Finite-size gap criteria for an anisotropic spin-½ ladder with an exact ground state

On an infinite chain with the rung singlet |s⟩ and the rung triplets |+⟩, |0⟩, |−⟩, Ω has amplitudes ⋯A(s₁)A(s₂)⋯, where
A(s) = [[5,0], [0,5]]
A(+) = [[0,8], [0,0]]
A(0) = [[1,0], [0,−1]]
A(−) = [[0,0], [−1,0]]
In H = Σhᵢ, each h projects 2 adjacent sites on the kernel of their density matrix in Ω. Bound the bulk gap Δ.

All bounds are rounded outwards (lower ones down, upper ones up). The percentage width comes from the printed bounds, as does the factor after “at least”, which is rounded down.

The entries of A(s₁)A(s₂) give the 2-site states that occur in Ω:
(1,1): 25|ss⟩ + 5|s0⟩ − 8|+−⟩ + 5|0s⟩ + |00⟩
(1,2): 40|s+⟩ + 40|+s⟩ − 8|+0⟩ + 8|0+⟩
(2,1): −5|s−⟩ + |0−⟩ − 5|−s⟩ − |−0⟩
(2,2): 25|ss⟩ − 5|s0⟩ − 5|0s⟩ + |00⟩ − 8|−+⟩
They span 4 of 16 dimensions. Products of length 1 span all 2×2 matrices and 2 sites have exactly 4 zero-energy states. So on any longer stretch those differ only by their end indices, and Ω is the infinite chain's only one. The range of h is the orthogonal complement, spanned by these orthogonal vectors (squared norms in brackets):
φ₁ = |++⟩ (1)
φ₂ = |−−⟩ (1)
φ₃ = |s0⟩ − |0s⟩ (2); φ₄ = |ss⟩ + 3|+−⟩ − |00⟩ + 3|−+⟩ (20); φ₅ = 4|s0⟩ + 5|+−⟩ + 4|0s⟩ − 5|−+⟩ (82); φ₆ = |ss⟩ + 13|+−⟩ + 79|00⟩ + 13|−+⟩ (6580)
φ₇ = |s+⟩ − |+s⟩ (2); φ₈ = |+0⟩ + |0+⟩ (2); φ₉ = |s+⟩ + |+s⟩ + 5|+0⟩ − 5|0+⟩ (52)
φ₁₀ = |s−⟩ − |−s⟩ (2); φ₁₁ = |0−⟩ + |−0⟩ (2); φ₁₂ = |s−⟩ + 5|0−⟩ + |−s⟩ − 5|−0⟩ (52)

H² is H plus anticommutators, and only those of overlapping terms can be negative. Projectors obey {h₁,h₂} ≥ −c(h₁ + h₂), where c² is the largest eigenvalue x < 1 of h₁h₂. Its distinct blocks with such an x above 0, with the inner products of the unnormalized vectors:
On the 20 states connected to |sss⟩ h₁ and h₂ have ranks 14 and 14; x = 0.235
On the 15 states connected to |ss+⟩ h₁ and h₂ have ranks 11 and 11; x = 0.224
φ₁|s⟩, φ₁|0⟩, φ₇|+⟩, φ₈|+⟩, φ₉|+⟩ against |s⟩φ₁, |0⟩φ₁, |+⟩φ₇, |+⟩φ₈, |+⟩φ₉: [[0,0,−1,0,1], [0,0,0,1,5], [1,0,−1,0,−1], [0,1,0,1,−5], [1,−5,1,5,−24]]; (169x − 36)(x − 1)⁴ = 0; x = 36/169
So c ≤ 0.485: H² ≥ (1 − 2c)H gives Δ ≥ 0.03.

Finite-size criteria. Let εₘ be the least nonzero level of m consecutive terms. Here ε₅ ≥ 0.1748, so for weights wⱼ the translates of (Σwⱼhⱼ)² sum to at least ε₅(Σwⱼ)²H/5, by Cauchy–Schwarz. That sum counts the products of terms n apart with weight qₙ = Σwⱼwⱼ₊ₙ. Compared with q₁H², it lacks only products of commuting terms, which are ≥ 0, and h² = h bounds its excess.
Knabe's flat weights: w = (1, 1, 1, 1, 1), q = (5, 4, 3, 2, 1), so 4H² + H ≥ (5²/5)·0.1748H, which is empty unless ε₅ > 1/5.
Gosset and Mozgunov's j(m + 1 − j): w = (5, 8, 9, 8, 5), q = (259, 224, 154, 80, 25), so 224H² + 35H ≥ (35²/5)·0.1748H, and Δ ≥ 0.0349.

The transfer map E(X) = ΣA(s)XA(s)ᵀ is [[26,64], [1,26]] on X₁₁,X₂₂ and 24 on X₁₂ (likewise transposed). From (x − 18)(x − 24)²(x − 34) = 0 its top eigenvalue is λ = 34, with left eigenvector L = diag(1, 8) and right R = diag(8, 1). The next in modulus is 24, so the correlation length is 2.87.

Upper bound. Superpose, with phases zˣ = e^(ikx), the states in which site x has B in place of A, where B(s) = 4e₂₁, B(+) = 3e₁₁ + 3e₂₂, B(0) = 0, B(−) = 0 in matrix units eᵢⱼ. A term of H feels only the copies with B under it, and each φ with N ≠ 0 contributes:
φ | N = ⟨φ|BA + zAB⟩ | tr(N†LNR)/‖φ‖²
φ₁ | (24+24z)e₁₂ | 1152 + 1152 cos k
φ₃ | (4+4z)e₂₁ | 1024 + 1024 cos k
φ₄ | (11+11z)e₂₁ | 3872/5 + (3872/5) cos k
φ₅ | (1−z)e₂₁ | 64/41 − (64/41) cos k
φ₆ | (−19−19z)e₂₁ | 7.022 + 7.022 cos k
φ₇ | (−15−17z)e₁₁ + (17+15z)e₂₂ | 4112 + 4080 cos k
φ₈ | (3+3z)e₁₁ + (−3−3z)e₂₂ | 144 + 144 cos k
φ₉ | (30+32z)e₁₁ + (32+30z)e₂₂ | 592 + (7680/13) cos k
The sum 7807 + 7771 cos k, over λ²tr(LR) = 18496, is the energy per site: 0.8422 at k = 0. Copies 0,1,2,3 sites apart overlap by 73/34, 529/289, 1.29, 0.912, and the Fourier sum of all overlaps is the squared norm per site, 2481/170. So Δ ≤ 0.0578. The single mode Σₓe^(ikx)(Oₓ − ⟨O⟩)Ω with O = |s⟩⟨+| and k = 0 gives 0.0752. Optimizing B on 1, 2, 3, 4 sites (12, 48, 192, 768 parameters, 4 s) gives Δ ≤ 0.0578, 0.0577, 0.0577, 0.0577 at k = 0.

The lower bounds from each length follow. A semidefinite program also finds a γ for which H² − γH splits into positive m-term pieces and positive distant products, so Δ ≥ γ.
m | largest matrix | εₘ ≥ | Knabe | Gosset–Mozgunov | unknowns in the program | γ | seconds
2 | 20 | 0.5152 | 0.0304 | 0.0304 | 24 | 0.0502 | 0.03
3 | 70 | 0.3202 | none | 0.0280 | 425 | 0.0533 | 0.2
4 | 252 | 0.2263 | none | 0.0313 | – | not run | 0.09
5 | 924 | 0.1748 | none | 0.0349 | – | not run | 2

So 0.0533 ≤ Δ ≤ 0.0577, a width of 7.6% of the upper bound. The level ε₅ exceeds Δ by a factor of at least 3.0.

Multiplying A(s) by t and rebuilding h gives these brackets, from γ on 3 terms and B on 3 sites:
t | correlation length | Δ
1/3 | 0.975 | 0.361 to 0.363
1/2 | 0.938 | 0.371 to 0.380
1 | 2.87 | 0.0533 to 0.0577
2 | 10.4 | 0.00100 to 0.00460
3 | 22.9 | 0 to 0.000951